An electron in a layer with an electric field and a magnetic field: hypervirial bounds

In effective atomic units, H = −½ d²/dz² + ½z + 0.03125z² acts in the 1D continuum region 0 < z < 3, with ψ = 0 on both walls. The electric force is 0.5, towards the left wall. A magnetic field B = 0.25 lies in the plane of the walls, and the momentum along them centres its parabola at z = 0. Use moments of the density to locate E, the second level, and its force on the wall at z = R = 3, meaning −∂E/∂R at fixed potential.

Bounds, including intermediate ones, are rounded outwards (lower ones down, upper ones up). Gaps come from the printed numbers.

With z = 3x and e = 18E, u = ψ obeys −u″ + Qu = eu, where Q = 27x + (81/16)x². Let ∫u² dx = 1 and w = u′(1)². For g(0) = 0, the commutator with g∂ + ∂g gives ⟨Dg⟩ = g(1)w, where Dg = ½g‴ + 2(e − Q)g′ − Q′g. So
  g = x: w = 2e − 81⟨x⟩ − (81/4)⟨x²⟩
  g = x²: w = 4e⟨x⟩ − 135⟨x²⟩ − (243/8)⟨x³⟩
  g = x³: w = 6e⟨x²⟩ + 3 − 189⟨x³⟩ − (81/2)⟨x⁴⟩
  g = x⁴: w = 8e⟨x³⟩ + 12⟨x⟩ − 243⟨x⁴⟩ − (405/8)⟨x⁵⟩
  g = x⁵: w = 10e⟨x⁴⟩ + 30⟨x²⟩ − 297⟨x⁵⟩ − (243/4)⟨x⁶⟩
  g = x⁶: w = 12e⟨x⁵⟩ + 60⟨x³⟩ − 351⟨x⁶⟩ − (567/8)⟨x⁷⟩
  g = x⁷: w = 14e⟨x⁶⟩ + 105⟨x⁴⟩ − 405⟨x⁷⟩ − 81⟨x⁸⟩
  g = x⁸: w = 16e⟨x⁷⟩ + 168⟨x⁵⟩ − 459⟨x⁸⟩ − (729/8)⟨x⁹⟩
If Dg > 0 inside and g(1) ≤ 0, the two sides have opposite signs, so no level has that e. Dg is linear in e, so checking two energies excludes all between. The windows below are placed knowing the levels, from local-energy bounds.

g = x − 46x² + 207x³ − 181x⁴ − 428x⁵ + 976x⁶ − 711x⁷ + 182x⁸ has g(1) = 0 and
  Dg = e(2 − 184x + 1242x² − 1448x³ − 4280x⁴ + 11712x⁵ − 9954x⁶ + 2912x⁷) + 621 − 2253x − (26601/4)x² + (83337/4)x³ − (78111/2)x⁴ + (1334841/8)x⁵ − 316575x⁶ + 218781x⁷ − 25947x⁸ − (66339/4)x⁹.
At e = 32 that is 685 − 8141x + (132375/4)x² − (102007/4)x³ − (352031/2)x⁴ + (4333113/8)x⁵ − 635103x⁶ + 311965x⁷ − 25947x⁸ − (66339/4)x⁹, which stays above 4 on 0 < x < 1, coming closest near x = 0.53.
At e = 38 that is 697 − 9245x + (162183/4)x² − (136759/4)x³ − (403391/2)x⁴ + (4895289/8)x⁵ − 694827x⁶ + 329437x⁷ − 25947x⁸ − (66339/4)x⁹, which stays above 0.86 on 0 < x < 1, coming closest near x = 0.66.
This excludes 32 ≤ e ≤ 38.

g = 2x − 24x² − 50x³ + 787x⁴ − 2260x⁵ + 2872x⁶ − 1735x⁷ + 408x⁸ has g(1) = 0 and
  Dg = e(4 − 96x − 300x² + 6296x³ − 22600x⁴ + 34464x⁵ − 24290x⁶ + 6528x⁷) − 150 + 9282x − (129201/2)x² + 182499x³ − 371391x⁴ + (5599377/8)x⁵ − 870777x⁶ + 499122x⁷ − 46737x⁸ − 37179x⁹.
At e = 41 that is 14 + 5346x − (153801/2)x² + 440635x³ − 1297991x⁴ + (16903569/8)x⁵ − 1866667x⁶ + 766770x⁷ − 46737x⁸ − 37179x⁹, which stays above 9.6 on 0 < x < 1, coming closest near x = 0.56.
At e = 46 that is 34 + 4866x − (156801/2)x² + 472115x³ − 1410991x⁴ + (18282129/8)x⁵ − 1988117x⁶ + 799410x⁷ − 46737x⁸ − 37179x⁹, which stays above 1.8 on 0 < x < 1, coming closest near x = 0.65.
This excludes 41 ≤ e ≤ 46.

Local-energy bounds show that the second level is the only one between e = 46 and 80, with the next Δ ≈ 49.3 higher. For each degree of g, linear programs extend chains of excluded windows inwards from those two values until the steps become small, each aimed part of the way to the known level and checked exactly. On what is left, any g with g(1) = 1 puts w between the extremes of Dg.
degree | new windows | e ≥ | e ≤ | gap/Δ | w ≥ | w ≤ | seconds
4 | 0 | 46 | 80 | 0.69 | – | – | 0.05
6 | 0 | 46 | 80 | 0.69 | – | – | 0.07
8 | 1 | 47 | 80 | 0.67 | – | – | 0.1
10 | 3 | 53 | 80 | 0.55 | – | – | 0.2
12 | 13 | 54.61 | 55.31 | 0.014 | 60.5 | 61.9 | 0.6
14 | 12 | 54.868 | 54.944 | 0.0015 | 61.00 | 61.16 | 0.7
16 | 13 | 54.8999 | 54.9098 | 2.0e-4 | 61.072 | 61.092 | 1
The best of these give 3.04999 ≤ E ≤ 3.05055, and the force w/(2R³) = w/54 lies between 1.13096 and 1.13134.

The eigenfunction has e ≈ 54.90, ⟨x⟩ ≈ 0.5176 and ⟨x²⟩ ≈ 0.3357 (uncertified), so the first relation reads w ≈ 109.80 − 41.93 − 6.80 ≈ 61.1.